Frustrating spins 1/2 on a polyhedron of 14 triangles and 1 quadrilateral

All 10 sites have spin s = 1/2. H = Σ J Sᵢ·Sⱼ over 23 bonds:
J = 3 on 2–7, 2–10, 3–7, 3–10, 4–10, 5–7, 6–7, 6–10, 7–9, 9–10
J = 2 on 1–2, 8–9
J = x on 1–7, 1–10, 2–3, 3–4, 3–5, 4–5, 4–6, 5–6, 6–9, 7–8, 8–10
As x rises from 0, bound the first point x* at which the ground state's total spin changes.

Bounds are rounded outwards (lower ones down, upper ones up), and the intercepts and slopes of the states' lines are rounded up. Percentages come from the printed bounds.

Write H = A + xB. For x ≤ 0, Lieb–Mattis applies to the sublattices {1,7,8,10} and {2…6,9}, of spins 4×1/2 = 2 and 6×1/2 = 3, so S = 1. Let E be the lowest energy with S = 1, and F that of the other 5 sectors. Certified diagonalization (<0.1 s) gives, at x = 0:
S | multiplets | energy ≥ | slope ⟨B⟩ ≤
0 | 42 | −11.214 | 0.532
1 | 90 | −12.240 | 2.455
2 | 75 | −11.168 | 2.041
3 | 35 | −9.623 | 1.216
4 | 9 | −1.900 | 2.076
The one sector left out has energy ≥ 8.499.

Split B into solvable pieces, with S(…) summing spins:
  S(1,8)·S(7,10) ≥ −1×(1 + 1) = −2
  0.5 S₃·S(2,4) ≥ −0.5×(1/2)×(1 + 1) = −0.5; likewise S₃·S(2,5), S₆·S(4,9) and S₆·S(5,9)
  0.25 S(3,4,5)² ≥ 0.25×(1/2)×(3/2) = 0.1875; likewise S(4,5,6)²
Pairs in several pieces get their full J: 2×0.5 = 1 on 2–3, 3–4, 4–5 (and pairs equivalent by symmetry). Subtract the squares' s(s+1) terms, 1.5×0.75 = 1.125. So B ≥ −2 − 4×0.5 + 2×0.1875 − 1.125 = −4.75. By Weyl, F ≥ −11.214 − 4.75x while E's state at x = 0 gives E ≤ −12.239 + 2.455x, so x* ≥ 1.025/7.205 ≥ 0.142.

E and F are concave, so they lie above their chords and below their states' lines ⟨A⟩ + x⟨B⟩. The spin holds while one of E's lines is under F's chords, and has changed once one of F's lines is under E's chords. A coarse scan first finds the spin changed at x = 1, so start there.
x = 1: E ≥ −10.179 with line −10.038 − 0.14x, and F ≥ −10.809 (S = 0) with line −11.012 + 0.205x.
  −12.239 + 2.455x minus F's chord is −1.025 at 0 and 1.025 at 1, so x* ≥ 1×1.025/2.05 ≥ 0.50.
  −11.012 + 0.205x minus E's chord is 1.228 at 0 and −0.628 at 1, so x* ≤ 1×1.228/1.856 ≤ 0.67.
x = 0.6: E ≥ −10.819 with line −12.169 + 2.253x, and F ≥ −10.932 (S = 0) with line −11.166 + 0.392x.
  −12.169 + 2.253x minus F's chord is −0.955 at 0 and 0.1148 at 0.6, so x* ≥ 0.6×0.955/1.0698 ≥ 0.5356.
  −11.166 + 0.392x minus E's chord is 1.074 at 0 and −0.1118 at 0.6, so x* ≤ 0.6×1.074/1.1858 ≤ 0.5435.
x = 0.54: E ≥ −10.9546 with line −12.1866 + 2.2817x, and F ≥ −10.9555 (S = 0) with line −11.1774 + 0.4111x.
  −12.1866 + 2.2817x minus F's chord is −0.9726 at 0 and 0.001018 at 0.54, so x* ≥ 0.54×0.9726/0.973618 ≥ 0.5394.
  −11.1774 + 0.4111x minus E's chord is 1.0626 at 0 and −0.000806 at 0.54, so x* ≤ 0.54×1.0626/1.063406 ≤ 0.5396.

So 0.5394 ≤ x* ≤ 0.5396. The width is 0.037% of the lower end, and Weyl's bound reached 26% of that end. To first order in x, S = 0 would cross at (−11.214 + 12.24)/(2.455 − 0.532) ≈ 0.534. Classical spins start to cant near 0.587. Further diagonalization finds a ground state with S = 0 at x = 0.541, 1 and 2; S = 1 at x = 3, 4 and 6; S = 0 at x = 10 and 20.